Which operators carry a lower bound: one Cl–O σ bond and one lone pair of dichlorine monoxide with its O–Cl3 bond stretched to 1.95 Å

Dichlorine monoxide (Cl₂O, SMILES ClOCl, with its heavy atoms numbered from the left), with its O–Cl3 bond stretched from 1.69 to 1.95 Å. It lies in the xy plane. We keep 4 electrons in 6 localized RHF/cc-pVDZ orbitals, and freeze the other 38. Filled in the mean field: 1 = σ(O–Cl3), 2 = pz(O). Empty: 3 = σ*(O–Cl3), 4 = outer pz(O), 5 = outer σ(O–Cl3), 6 = outer dz²(O) − hybrid(Cl3). Outer orbitals lie beyond the valence shells.

Let a_p and b_p remove an up and a down electron from orbital p, and E_pq = a_p†a_q + b_p†b_q. Then H = Σ h_pq E_pq + ½ Σ (pq|rs) (E_pq E_rs − δ_qr E_ps) is defined by these rounded integrals, with h_pq = h_qp and (pq|rs) = (qp|rs) = (rs|pq). Any others are set to zero. That can drop small repulsion integrals. With that and the rounding, this H is only a model of the active space. Energies are in millihartree.
h11 = −2308, h22 = −2448, h33 = −1806, h44 = −941, h55 = −785, h66 = 109, h13 = −486, h15 = 209, h16 = 127, h24 = 425, h35 = 398, h36 = −23, h56 = 10
(11|11) = 574, (11|22) = 536, (11|33) = 518, (11|44) = 460, (11|55) = 491, (11|66) = 532, (22|22) = 800, (22|33) = 498, (22|44) = 640, (22|55) = 544, (22|66) = 704, (33|33) = 506, (33|44) = 430, (33|55) = 462, (33|66) = 490, (44|44) = 553, (44|55) = 471, (44|66) = 555, (55|55) = 490, (55|66) = 508, (66|66) = 681
(12|12) = 28, (13|13) = 179, (14|14) = 14, (15|15) = 72, (16|16) = 52, (23|23) = 22, (24|24) = 153, (25|25) = 15, (26|26) = 124, (34|34) = 13, (35|35) = 104, (36|36) = 35, (45|45) = 22, (46|46) = 24, (56|56) = 24
(11|13) = 81, (11|15) = −40, (11|16) = −75, (11|24) = −106, (11|35) = −129, (11|36) = −8, (11|56) = 16, (22|13) = 213, (22|15) = −88, (22|16) = −14, (22|24) = −216, (22|35) = −174, (22|36) = 29, (22|56) = 52, (33|13) = 57, (33|15) = −61, (33|16) = −47, (33|24) = −110, (33|35) = −107, (33|36) = −6, (33|56) = 9, (44|13) = 151, (44|15) = −61, (44|16) = −13, (44|24) = −149, (44|35) = −131, (44|36) = 20, (44|56) = 39, (55|13) = 132, (55|15) = −67, (55|16) = −37, (55|24) = −125, (55|35) = −131, (55|56) = 35, (66|13) = 170, (66|15) = −60, (66|16) = −22, (66|24) = −159, (66|35) = −139, (66|36) = 25, (66|56) = 43
(12|14) = −3, (12|23) = 22, (12|25) = −6, (12|26) = 25, (12|34) = −14, (12|45) = 21, (12|46) = −5, (13|15) = −64, (13|16) = −6, (13|24) = −93, (13|35) = −100, (13|36) = 3, (13|56) = 51, (14|23) = −8, (14|25) = 13, (14|26) = −3, (14|34) = 6, (14|45) = −2, (14|46) = 5, (15|16) = 4, (15|24) = 71, (15|35) = 57, (15|36) = 16, (15|56) = −14, (16|24) = 7, (16|35) = 32, (16|36) = 26, (16|56) = −3, (23|25) = −10, (23|26) = 17, (23|34) = −12, (23|45) = 17, (23|46) = −6, (24|35) = 90, (24|36) = −3, (24|56) = −14, (25|26) = 3, (25|34) = 9, (25|45) = −5, (25|46) = 3, (26|34) = −15, (26|45) = 13, (26|46) = −36, (34|45) = −10, (34|46) = 5, (35|36) = 5, (35|56) = −25

E₀ is the lowest energy of this finite-basis H for 4 electrons with total spin 0. ⟨H⟩ is linear in the moments γ_pq = ⟨E_pq⟩ and Γ(pq|rs) = ⟨E_pq E_rs⟩ − δ_qr γ_ps, the spin-free one- and two-electron reduced density matrices (RDMs). As H is real, we can take the state to be real, with γ_pq = γ_qp and Γ(pq|rs) = Γ(rs|pq) = Γ(qp|sr). Minimizing ⟨H⟩ over all values of the moments that meet a chosen set of necessary conditions is a semidefinite program, and gives a lower bound (the variational 2-RDM method, or bootstrap).

Our operators are the excitations E_pq, the triplet excitations M_pq = √6 b_p†a_q, the singlet pairs S_pq = b_q a_p + b_p a_q, the triplet pairs T_pq = √6 a_q a_p, the hole pairs S† and T†, and c_p = √2 a_p and c†. The square roots only clear fractions. Averaging a state over all directions of its spin leaves γ and Γ unchanged, so we always do so, for trial states too. Then γ and Γ determine the averages of our operators' products. Normal ordering gives
⟨M_pq†M_rs⟩ = 3δ_pr γ_qs − Γ(qp|rs) − 2Γ(qs|rp)
⟨S_pq†S_rs⟩ = Γ(pr|qs) + Γ(ps|qr)
⟨T_pq†T_rs⟩ = Γ(pr|qs) − Γ(ps|qr)

The N-representability conditions that we impose are:
- Sum rules, two for the number of electrons and one for the total spin: R = Σ γ_pp − 4, R_pq = Σ_r Γ(pq|rr) − 3γ_pq and V_pq = Σ_r Γ(pr|rq) are zero.
- Box bounds: 0 ≤ γ_pp ≤ 2, 0 ≤ Γ(pp|qq) ≤ 4, and any other γ is within ±1 and Γ within ±2.
- ⟨A†A⟩ ≥ 0 for each single operator A above.
- The square O†O has ⟨O†O⟩ ≥ 0 for every real combination O of the operators in a chosen basis, so that their moment matrix ⟨A†B⟩ is positive semidefinite. It has a block for each type of operator, and the constant 1 counts as type E. Complete blocks give the P (S, T), Q (S†, T†) and G (E, M) conditions.

This H is small enough to diagonalize, so we do that first. To make a trial state, we take the main kets of the exact lowest state, and optimize and round their amplitudes. This trial state, which we don't normalize, gives an upper bound. In its kets, pq creates the singlet pair a_p†b_q† + a_q†b_p†, and pp creates a_p†b_p†.
ψ = 500|11 22⟩ − 99|22 33⟩ − 27|11 44⟩ + 15|13 24⟩ − 13|11 33⟩ − 12|11 66⟩ + 12|22 35⟩ − 9|15 22⟩ − 8|15 24⟩ − 8|22 55⟩ + 8|33 44⟩ − 5|12 34⟩ + 4|11 35⟩ − 4|22 66⟩ + 3|11 24⟩ − 3|11 36⟩ + 3|12 45⟩ + 3|24 35⟩ + 3|33 66⟩ − 2|11 55⟩ − 2|35 44⟩
Its energy is U ≈ −6119.911, and its correlation energy, counted from its first ket, is 70. The orbitals hold 1.91, 1.98, 0.08, 0.01, 0.00 and 0.00 electrons, each rounded separately. By the gap we mean U minus the lower bound, and by a gain or loss a rise or fall of the lower bound. We also use E₀ to judge our progress and decide when to stop.

We start with all 157 operators in the basis. The bound is then −6121.943, and the gap is 2.032. Adding the T1 and T2 conditions as well, ⟨O†O + OO†⟩ ≥ 0 for every cubic O, would leave 0.300. The question is which of our operators the bound needs, if we let the gap grow to a limit of about 10.5. Choices are made before rounding, and ties or very near ties are broken arbitrarily. Gains, losses and computed bounds follow from the rounded gaps, so a very small gain or loss shows as zero. Moments, matrix entries, weights and other diagnostics are each rounded from unrounded values, so they can disagree in the last digits, or show as zero when small. Numbers are computed in floating point unless they are called proved. Proved bounds are rounded outwards, and the windows between them come from the printed numbers, as do percentages. By the minimizer we mean the optimal moments, taken near their analytic centre if they aren't unique.

Leaving aside the smallest blocks:
block | operators | gap without it | gap with no other block
E | 37 | 106.8 | 52.5
M | 36 | 3.46 | 272.6
S | 21 | 7.24 | 4801
S† | 21 | 3.55 | 5438
T | 15 | 3.17 | 12152
T† | 15 | 2.032 | 12325

The dual solution is a certificate: it writes ⟨H⟩ as the bound plus nonnegative terms, such as weighted squares. A term's slack is its value in ψ, so the slacks add up to the gap and show where the bound, or ψ, falls short. In a tight certificate, an operator's square can therefore have a large weight only if the operator nearly annihilates ψ. A certificate's split into squares isn't unique, so squares that we quote in different places can come from different splits.

These are some of the certificate's main squares:
weight | operator | slack
926 | S66 + 0.25 S36 + 0.07 S16 + 0.03 S22 + … | 0.04
613 | M55 + 0.99 M11 + 0.95 M22 + 0.95 M44 + … | 0.03
574 | E24 + 0.39 E15 − 0.15 E13 − 0.11 E31 + … | 0.29
229 | E13 − 0.57 E35 − 0.4 E15 + 0.34 + … | 0.41
84 | S55 + 0.34 S33 + 0.27 S15 − 0.22 S36 + … | 0.02
37 | M13 + 0.61 M15 − 0.37 M22 − 0.22 M44 + … | 0.08
To see why S66 and S22 go together, note that S66|11 66⟩ = S22|11 22⟩. These kets have amplitudes −12 and 500 in ψ, so they cancel in S66 + 0.024 S22. Its square averages to 0.00025 in ψ, against 0.0026 for S66 alone.
The sum M22 + M44 is √6 times the spin-lowering operator of pz(O) and outer pz(O) together, whose spins largely cancel: its square averages to 0.0031 in ψ, against 0.020 for M22 alone.
Note that E24|13 24⟩ = 2 E31|11 22⟩ and E24|12 34⟩ = −E31|11 22⟩. In ψ, |13 24⟩, |12 34⟩ and |11 22⟩ have amplitudes 15, −5 and 500, so they cancel in E24 − 0.07 E31. Its square averages to 0.0090 in ψ, against 0.019 for E24 alone.

Losses from leaving out sum rules instead: the R_pp → 0.000; the other R_pq → 0.000; the spin rules → 0.173; all but R → 0.368.

We first remove the whole of blocks T†, c and c†, which leaves a gap of 2.032. We then try removing each operator in turn, and drop E32, E52, E56, E63, E66, M46, M56, M64, M65, M66, S12†, S14†, S15†, S16†, S23†, S25†, S26†, S34†, S45†, S46†, S56† and T36, which add little. That leaves a gap of 2.084. From here we remove one operator at a time. Removing an operator is like adding an infinite ε to its diagonal entry in the moment matrix. As ε grows, the bound falls at the rate Z, the operator's diagonal entry in the certificate's Gram matrix. But Z shrinks as other operators take over, at first over the range r = −Z/(dZ/dε). So Zr is a rough guide to the loss. It is usually too low, and far too low if the others can't take over fully. One extra solve gives Z and r for every operator, from the interior-point solver's Hessian on the central path at a barrier weight of gap/200. The first time, we try every removal by solving again. After that we try the four with the least Zr, five at random, and those that lost least when last tried. We take the one that loses least, and the tables show it with a random sample of the others that we tried.

Next we remove these, with the gap after each: E44 → 2.086; E64 → 2.093; E46 → 2.097; M53 → 2.105; S36† → 2.116; S24† → 2.130; E55 → 2.147.

With 101 operators left, the gap is 2.147. We try 15 removals, and show 7.
operator | Z | r | Zr | loss
E14 | 110 | 0.0080 | 0.88 | 0.765
M23 | 6.1 | 0.0061 | 0.037 | 0.031
M54 | 0.82 | 0.030 | 0.025 | 0.033
M61 | 0.0049 | 3.8 | 0.019 | 0.022
S55† | 0.014 | 2.3 | 0.032 | 0.029
T16 | 12 | 0.0029 | 0.035 | 0.030
T24 | 290 | 0.0016 | 0.46 | 0.687
We remove M61.

With 100 operators left, the gap is 2.169. We try 12 removals, and show 8.
operator | Z | r | Zr | loss
E34 | 29 | 0.0041 | 0.12 | 0.331
E61 | 0.025 | 1.1 | 0.028 | 0.032
M16 | 7.4 | 0.0033 | 0.024 | 0.027
M52 | 0.0094 | 3.0 | 0.028 | 0.022
M54 | 0.82 | 0.030 | 0.025 | 0.030
S25 | 46 | 0.00091 | 0.042 | 0.047
S66† | 0.042 | 1.9 | 0.080 | 0.128
T35 | 16 | 0.0010 | 0.016 | 0.032
We remove M52, which moves an electron from pz(O) to outer σ(O–Cl3) and flips its spin.

Next we remove these, with the gap after each: M25 → 2.195; M14 → 2.202; M23 → 2.223; M16 → 2.250; M32 → 2.275.

With 94 operators left, the gap is 2.275. We try 10 removals, and show 7.
operator | Z | r | Zr | loss
E12 | 7.3 | 0.032 | 0.23 | 0.557
E36 | 31 | 0.0018 | 0.056 | 0.101
E43 | 1.4 | 0.041 | 0.057 | 0.083
M34 | 1.3 | 0.015 | 0.020 | 0.029
M43 | 0.16 | 0.10 | 0.016 | 0.031
S55† | 0.014 | 2.5 | 0.035 | 0.041
T35 | 18 | 0.0010 | 0.018 | 0.053
We remove M34, which moves an electron from outer pz(O) to σ*(O–Cl3) and flips its spin.

With 93 operators left, the gap is 2.304. We try 10 removals, and show 9.
operator | Z | r | Zr | loss
E53 | 4.8 | 0.094 | 0.45 | 0.84
E54 | 3.9 | 0.0090 | 0.035 | 0.059
M21 | 5.2 | 0.030 | 0.16 | 0.248
M24 | 51 | 0.0068 | 0.35 | 0.495
M43 | 0.16 | 0.10 | 0.016 | 0.032
M54 | 1.0 | 0.031 | 0.031 | 0.039
S44 | 104 | 0.016 | 1.7 | 78.3
S35† | 0.088 | 1.1 | 0.10 | 0.151
T35 | 17 | 0.0010 | 0.017 | 0.068
We remove M43, which moves an electron from σ*(O–Cl3) to outer pz(O) and flips its spin.

With 92 operators left, the gap is 2.336. We try 10 removals, and show 8.
operator | Z | r | Zr | loss
E65 | 10 | 0.0044 | 0.044 | 0.077
M22 | 404 | 0.0031 | 1.3 | 0.99
M41 | 0.010 | 2.7 | 0.027 | 0.037
M54 | 0.87 | 0.031 | 0.027 | 0.027
S36 | 189 | 0.0030 | 0.57 | 53.3
S56 | 142 | 0.00080 | 0.11 | 32.7
T35 | 19 | 0.0010 | 0.019 | 0.059
T46 | 30 | 0.0013 | 0.039 | 0.080
We remove M54, which moves an electron from outer pz(O) to outer σ(O–Cl3) and flips its spin.

Next we remove M41, which leaves a gap of 2.393.

With 90 operators left, the gap is 2.393. We try 11 removals, and show 6.
operator | Z | r | Zr | loss
E26 | 169 | 0.00073 | 0.12 | 6.20
E61 | 0.035 | 1.2 | 0.042 | 0.061
M45 | 6.4 | 0.0053 | 0.034 | 0.040
S33† | 0.61 | 0.21 | 0.13 | 1.90
T34 | 9.2 | 0.0076 | 0.070 | 0.106
T56 | 29 | 0.0010 | 0.029 | 0.049
We remove M45, which moves an electron from outer σ(O–Cl3) to outer pz(O) and flips its spin.

With 89 operators left, the gap is 2.433. We try 11 removals, and show 8.
operator | Z | r | Zr | loss
E33 | 31 | 0.015 | 0.47 | 0.94
M31 | 1.6 | 0.45 | 0.72 | 0.74
S55† | 0.017 | 2.5 | 0.043 | 0.053
T23 | 0.41 | 0.083 | 0.034 | 0.038
T34 | 9.4 | 0.0073 | 0.069 | 0.098
T35 | 19 | 0.0011 | 0.021 | 0.059
T46 | 25 | 0.0013 | 0.033 | 0.040
T56 | 28 | 0.0010 | 0.028 | 0.042
We remove T23, which takes a triplet pair from pz(O) and σ*(O–Cl3).
The new minimizer has Γ(45|54) = 0.0008 (−0.0001 in ψ; coefficient 22 in ⟨H⟩, counting every term with this moment) and Γ(35|44) = −0.0037 (−0.0029 in ψ; coefficient −262 in ⟨H⟩). For A = T45, B = T34, C = T14 and D = T23,
⟨A†A⟩ = Γ(44|55) − Γ(45|54) = 0.00155
⟨A†B⟩ = Γ(34|45) − Γ(35|44) = 0.00334, ⟨B†B⟩ = Γ(33|44) − Γ(34|43) = 0.0074
⟨A†C⟩ = Γ(14|45) − Γ(15|44) = −0.0004, ⟨B†C⟩ = Γ(13|44) − Γ(14|43) = 0.0005, ⟨C†C⟩ = Γ(11|44) − Γ(14|41) = 0.033
⟨A†D⟩ = Γ(24|35) − Γ(25|34) = −0.0091, ⟨B†D⟩ = Γ(23|34) − Γ(24|33) = −0.0040, ⟨C†D⟩ = Γ(12|43) − Γ(13|42) = 0.065, ⟨D†D⟩ = Γ(22|33) − Γ(23|32) = 0.243
So O = A − 0.4B − 0.1C + 0.06D has ⟨O†O⟩ = −0.00029, against 0.00019 in ψ.

With 88 operators left, the gap is 2.471. We try 11 removals, and show 7.
operator | Z | r | Zr | loss
E36 | 34 | 0.0018 | 0.061 | 0.101
S12 | 0.41 | 0.84 | 0.34 | 0.503
S23 | 2.1 | 0.069 | 0.14 | 0.224
S55† | 0.017 | 2.5 | 0.043 | 0.053
T16 | 8.9 | 0.0032 | 0.028 | 0.057
T35 | 16 | 0.0013 | 0.021 | 0.070
T46 | 24 | 0.0012 | 0.029 | 0.028
We remove T46. That makes the constant matter more: its loss rises from 0.154 to 0.344.
The new minimizer has Γ(44|56) = −0.0008 (0.0000 in ψ; coefficient 78 in ⟨H⟩) and Γ(45|64) = 0.0005 (0.0000 in ψ; coefficient 0 in ⟨H⟩). For A = T46, B = T45 and C = T12,
⟨A†A⟩ = Γ(44|66) − Γ(46|64) = 0
⟨A†B⟩ = Γ(44|56) − Γ(45|64) = −0.0013, ⟨B†B⟩ = Γ(44|55) − Γ(45|54) = 0.0016
⟨A†C⟩ = Γ(14|26) − Γ(16|24) = 0.018, ⟨B†C⟩ = Γ(14|25) − Γ(15|24) = 0.083, ⟨C†C⟩ = Γ(11|22) − Γ(12|21) = 5.69
So O = A + 0.9B − 0.02C has ⟨O†O⟩ = −0.0025, against 0.00040 in ψ.

Next we remove T56, which leaves a gap of 2.543.

With 86 operators left, the gap is 2.543. We try 12 removals, and show 6.
operator | Z | r | Zr | loss
E54 | 4.4 | 0.010 | 0.044 | 0.91
E61 | 0.041 | 1.1 | 0.045 | 0.062
S45 | 191 | 0.0051 | 1.0 | 0.75
S55† | 0.017 | 2.5 | 0.043 | 0.054
T16 | 7.8 | 0.0023 | 0.018 | 0.052
T35 | 18 | 0.0013 | 0.023 | 0.071
We remove T16.
The new minimizer has Γ(12|64) = 0.0035 (0.0006 in ψ; coefficient −10 in ⟨H⟩). For A = T24 and B = T16,
⟨A†A⟩ = Γ(22|44) − Γ(24|42) = 0.0001
⟨A†B⟩ = Γ(12|64) − Γ(14|62) = 0.0040, ⟨B†B⟩ = Γ(11|66) − Γ(16|61) = 0.003
So O = A − 0.7B has ⟨O†O⟩ = −0.0040, against 0.0020 in ψ.

Next we remove these, with the gap after each: S55† → 2.650; E61 → 2.722.

With 83 operators left, the gap is 2.722. We try 16 removals, and show 7.
operator | Z | r | Zr | loss
E45 | 41 | 0.0018 | 0.074 | 0.189
M26 | 94 | 0.0022 | 0.21 | 0.185
M62 | 0.074 | 1.6 | 0.12 | 0.161
S25 | 64 | 0.0017 | 0.11 | 0.119
S46 | 129 | 0.00058 | 0.075 | 0.68
S13† | 2.7 | 0.021 | 0.057 | 0.40
T35 | 14 | 0.0014 | 0.020 | 0.082
We remove T35, which takes a triplet pair from σ*(O–Cl3) and outer σ(O–Cl3).
The new minimizer has Γ(23|45) = −0.0024 (0.0001 in ψ; coefficient 34 in ⟨H⟩) and Γ(25|43) = 0.0019 (0.0001 in ψ; coefficient 18 in ⟨H⟩). For A = T24 and B = T35,
⟨A†A⟩ = Γ(22|44) − Γ(24|42) = 0.0001
⟨A†B⟩ = Γ(23|45) − Γ(25|43) = −0.0044, ⟨B†B⟩ = Γ(33|55) − Γ(35|53) = 0.001
So O = A + 0.9B has ⟨O†O⟩ = −0.0070, against 0.00077 in ψ.

With 82 operators left, the gap is 2.804. We try 11 removals, and show 8.
operator | Z | r | Zr | loss
E13 | 239 | 0.080 | 19 | 30.4
E41 | 0.052 | 1.2 | 0.062 | 0.109
E54 | 5.6 | 0.010 | 0.056 | 1.03
M55 | 374 | 0.0027 | 1.0 | 1.05
S25 | 56 | 0.0018 | 0.10 | 0.109
S13† | 2.6 | 0.019 | 0.049 | 0.36
T15 | 80 | 0.00048 | 0.038 | 0.27
T34 | 9.1 | 0.0061 | 0.056 | 0.083
We remove T34, which takes a triplet pair from σ*(O–Cl3) and outer pz(O). That makes E22 matter more: its loss rises from 0.40 to 0.61.
The new minimizer has Γ(35|44) = −0.0055 (−0.0029 in ψ; coefficient −262 in ⟨H⟩) and Γ(34|45) = 0.0016 (0.0002 in ψ; coefficient −20 in ⟨H⟩). For A = T45 and B = T34,
⟨A†A⟩ = Γ(44|55) − Γ(45|54) = 0.0013
⟨A†B⟩ = Γ(34|45) − Γ(35|44) = 0.0071, ⟨B†B⟩ = Γ(33|44) − Γ(34|43) = 0.008
So O = A − 0.6B has ⟨O†O⟩ = −0.0043, against 0.00051 in ψ.

Next we remove these, with the gap after each: S25 → 2.971; M12 → 3.08; M21 → 3.12; M26 → 3.12; M62 → 3.12.

With 76 operators left, the gap is 3.12. We try 11 removals, and show 5.
operator | Z | r | Zr | loss
M35 | 14 | 0.0049 | 0.069 | 0.13
S15 | 45 | 0.0014 | 0.063 | 0.33
S66 | 727 | 0.010 | 7.3 | 235.2
S13† | 2.9 | 0.021 | 0.061 | 0.46
T45 | 50 | 0.0024 | 0.12 | 1.60
We remove M35, which moves an electron from outer σ(O–Cl3) to σ*(O–Cl3) and flips its spin.
The new minimizer has Γ(23|54) = −0.0014 (0.0007 in ψ; coefficient 34 in ⟨H⟩) and Γ(24|24) = −0.114 (−0.109 in ψ; coefficient 153 in ⟨H⟩). For A = M24, B = M35, C = M55 and D = M42,
⟨A†A⟩ = 3γ44 − 2Γ(22|44) − Γ(24|42) = 0.0226
⟨A†B⟩ = −2Γ(23|54) − Γ(24|53) = 0.00518, ⟨B†B⟩ = 3γ55 − 2Γ(33|55) − Γ(35|53) = 0.0080
⟨A†C⟩ = −Γ(24|55) − 2Γ(25|54) = −0.0014, ⟨B†C⟩ = −3Γ(35|55) = 0.0040, ⟨C†C⟩ = 3γ55 − 3Γ(55|55) = 0.0098
⟨A†D⟩ = −3Γ(24|24) = 0.343, ⟨B†D⟩ = −Γ(24|35) − 2Γ(25|34) = 0.007, ⟨C†D⟩ = −Γ(24|55) − 2Γ(25|54) = −0.001, ⟨D†D⟩ = 3γ22 − 2Γ(22|44) − Γ(24|42) = 5.92
So O = A − 0.7B + 0.4C − 0.06D has ⟨O†O⟩ = −0.0017, against 0.0034 in ψ.

Next we remove these, with the gap after each: S66† → 3.39; E41 → 3.59; S35† → 3.86; S23 → 4.13.

With 71 operators left, the gap is 4.13. We try 12 removals, and show 6.
operator | Z | r | Zr | loss
1 | 69 | 0.0022 | 0.15 | 0.34
M13 | 30 | 0.026 | 0.78 | 0.46
M51 | 0.073 | 2.7 | 0.20 | 0.30
M63 | 0.56 | 0.30 | 0.17 | 0.30
S55 | 121 | 0.012 | 1.5 | 82.8
S11† | 10 | 0.010 | 0.10 | 1.25
We remove M63.

Next we remove M51, which leaves a gap of 4.71.

With 69 operators left, the gap is 4.71. We try 12 removals, and show 9.
operator | Z | r | Zr | loss
1 | 67 | 0.0023 | 0.15 | 0.38
E24 | 543 | 0.17 | 92 | 218.6
S14 | 11 | 0.012 | 0.13 | 0.80
S16 | 102 | 0.0011 | 0.11 | 42.2
S34 | 53 | 0.014 | 0.74 | 0.28
S46 | 162 | 0.00058 | 0.094 | 1.06
S44† | 0.12 | 1.7 | 0.20 | 0.35
T15 | 99 | 0.0024 | 0.24 | 0.71
T45 | 38 | 0.0027 | 0.10 | 1.64
We remove S34, which takes a singlet pair from σ*(O–Cl3) and outer pz(O).
The new minimizer has Γ(33|44) = 0.001 (0.006 in ψ). For A = S34 and B = S12,
⟨A†A⟩ = Γ(33|44) + Γ(34|43) = 0
⟨A†B⟩ = Γ(13|24) + Γ(14|23) = 0.108, ⟨B†B⟩ = Γ(11|22) + Γ(12|21) = 1.90
So O = A − 0.06B has ⟨O†O⟩ = −0.0061, against 0.00062 in ψ.

Next we remove S44†, which leaves a gap of 5.32.

With 67 operators left, the gap is 5.32. We try 14 removals, and show 9.
operator | Z | r | Zr | loss
1 | 91 | 0.0030 | 0.27 | 0.60
E62 | 0.43 | 0.95 | 0.41 | 0.70
E65 | 22 | 0.0040 | 0.088 | 76.3
M11 | 282 | 0.0028 | 0.79 | 0.73
M31 | 0.73 | 0.44 | 0.32 | 7.82
M36 | 31 | 0.0089 | 0.28 | 25.0
S22† | 18 | 0.031 | 0.56 | 1.85
T12 | 0.081 | 3.9 | 0.32 | 0.42
T45 | 25 | 0.0025 | 0.063 | 1.68
We remove T12, which takes a triplet pair from σ(O–Cl3) and pz(O).
The new minimizer has Γ(12|45) = −0.0085 (−0.0058 in ψ; coefficient 42 in ⟨H⟩) and Γ(22|55) = 0.0044 (0.0060 in ψ). For A = T25, B = T14 and C = T12,
⟨A†A⟩ = Γ(22|55) − Γ(25|52) = 0.0089
⟨A†B⟩ = Γ(12|45) − Γ(15|42) = −0.0177, ⟨B†B⟩ = Γ(11|44) − Γ(14|41) = 0.035
⟨A†C⟩ = Γ(12|25) − Γ(15|22) = 0.14, ⟨B†C⟩ = Γ(11|24) − Γ(12|41) = 0.06, ⟨C†C⟩ = Γ(11|22) − Γ(12|21) = 5.67
So O = A + 0.5B − 0.03C has ⟨O†O⟩ = −0.0051, against 0.0012 in ψ.

Next we remove these, with the gap after each: S13† → 6.23; T15 → 6.84; M11 → 7.48; M55 → 7.52; M33 → 7.84; M15 → 8.15; M22 → 8.24.

With 59 operators left, the gap is 8.24. We try 11 removals, and show 5.
operator | Z | r | Zr | loss
M44 | 3.9 | 0.031 | 0.12 | 0.65
S33† | 1.4 | 1.2 | 1.7 | 2.30
T13 | 1.5 | 0.10 | 0.15 | 0.44
T24 | 223 | 0.0014 | 0.31 | 0.44
T45 | 7.5 | 0.013 | 0.10 | 1.86
We remove T13, which takes a triplet pair from σ(O–Cl3) and σ*(O–Cl3).
The new minimizer has Γ(12|34) = 0.013 (0.003 in ψ; coefficient −28 in ⟨H⟩). For A = T24 and B = T13,
⟨A†A⟩ = Γ(22|44) − Γ(24|42) = 0
⟨A†B⟩ = Γ(12|34) − Γ(14|32) = 0.014, ⟨B†B⟩ = Γ(11|33) − Γ(13|31) = 0.026
So O = A − 0.4B has ⟨O†O⟩ = −0.0070, against 0.00017 in ψ.

Next we remove these, with the gap after each: T24 → 8.68; M13 → 8.99; T14 → 9.48; M44 → 10.00.

Every removal that we try now would take the gap past our limit, so we stop. A check of all the removals shows that the cheapest, of S22†, would raise it to 10.68. We end with these 54 operators, for which the bound is −6129.91 and the gap is 10.00:
Block E: all but E32, E41, E44, E46, E52, E55, E56, E61, E63, E64 and E66
Block M: M24, M31, M36, M42
Block S: all but S23, S25 and S34
Block S†: S11†, S22†, S33†
Block T: T25, T26, T45

Losses don't add. Two operators that can stand in for each other lose more together than the sum, and two that need each other lose less. We try a random 40 of the 917 pairs that share an orbital or a block. These are the three that lose most relative to the sum, the two that lose least, and three more at random:
A | B | without A | without B | without both
E11 | S11† | 52.8 | 2.62 | 56.2
E12 | S22 | 11.11 | 85.0 | 202.9
E33 | E43 | 12.32 | 38.8 | 145.5
E42 | S22 | 26.3 | 85.0 | 114.6
E42 | T26 | 26.3 | 2.43 | 95.3
E53 | M36 | 22.8 | 24.0 | 46.8
S14 | S26 | 21.4 | 24.7 | 26.1
S35 | S56 | 219.7 | 160.1 | 284.8

The sum-of-squares certificate for the conditions that we chose, rounded to rational numbers and verified in exact arithmetic, proves E₀ ≥ −6129.91. These are some of its main squares:
weight | operator | slack
643 | S66 + 0.05 S15 + 0.04 S22 − 0.03 S35 + … | 0.4
626 | E24 − 0.13 E13 + 0.13 E35 + 0.14 + … | 0.6
479 | E15 − 0.11 E13 + 0.1 E11 − 0.19 + … | 0.4
238 | E13 − 0.49 E35 − 0.25 E11 − 0.25 E33 + … | 0.7
157 | M24 − 0.06 M42 + 0.03 M31 + … | 0.3
22 | S11† + 0.28 S22† + 0.23 S33† | 0.3
Since S66 takes an electron from the nearly empty orbital 6, it nearly annihilates ψ, and its square averages to only 0.0026 there.

With the trial state, we have proved −6129.91 ≤ E₀ ≤ −6119.91, a window of 10.00, or 14% of ψ's correlation energy. Our earlier diagonalization gave E₀ ≈ −6120.17, so the lower bound is off by 9.74 and the upper by 0.26.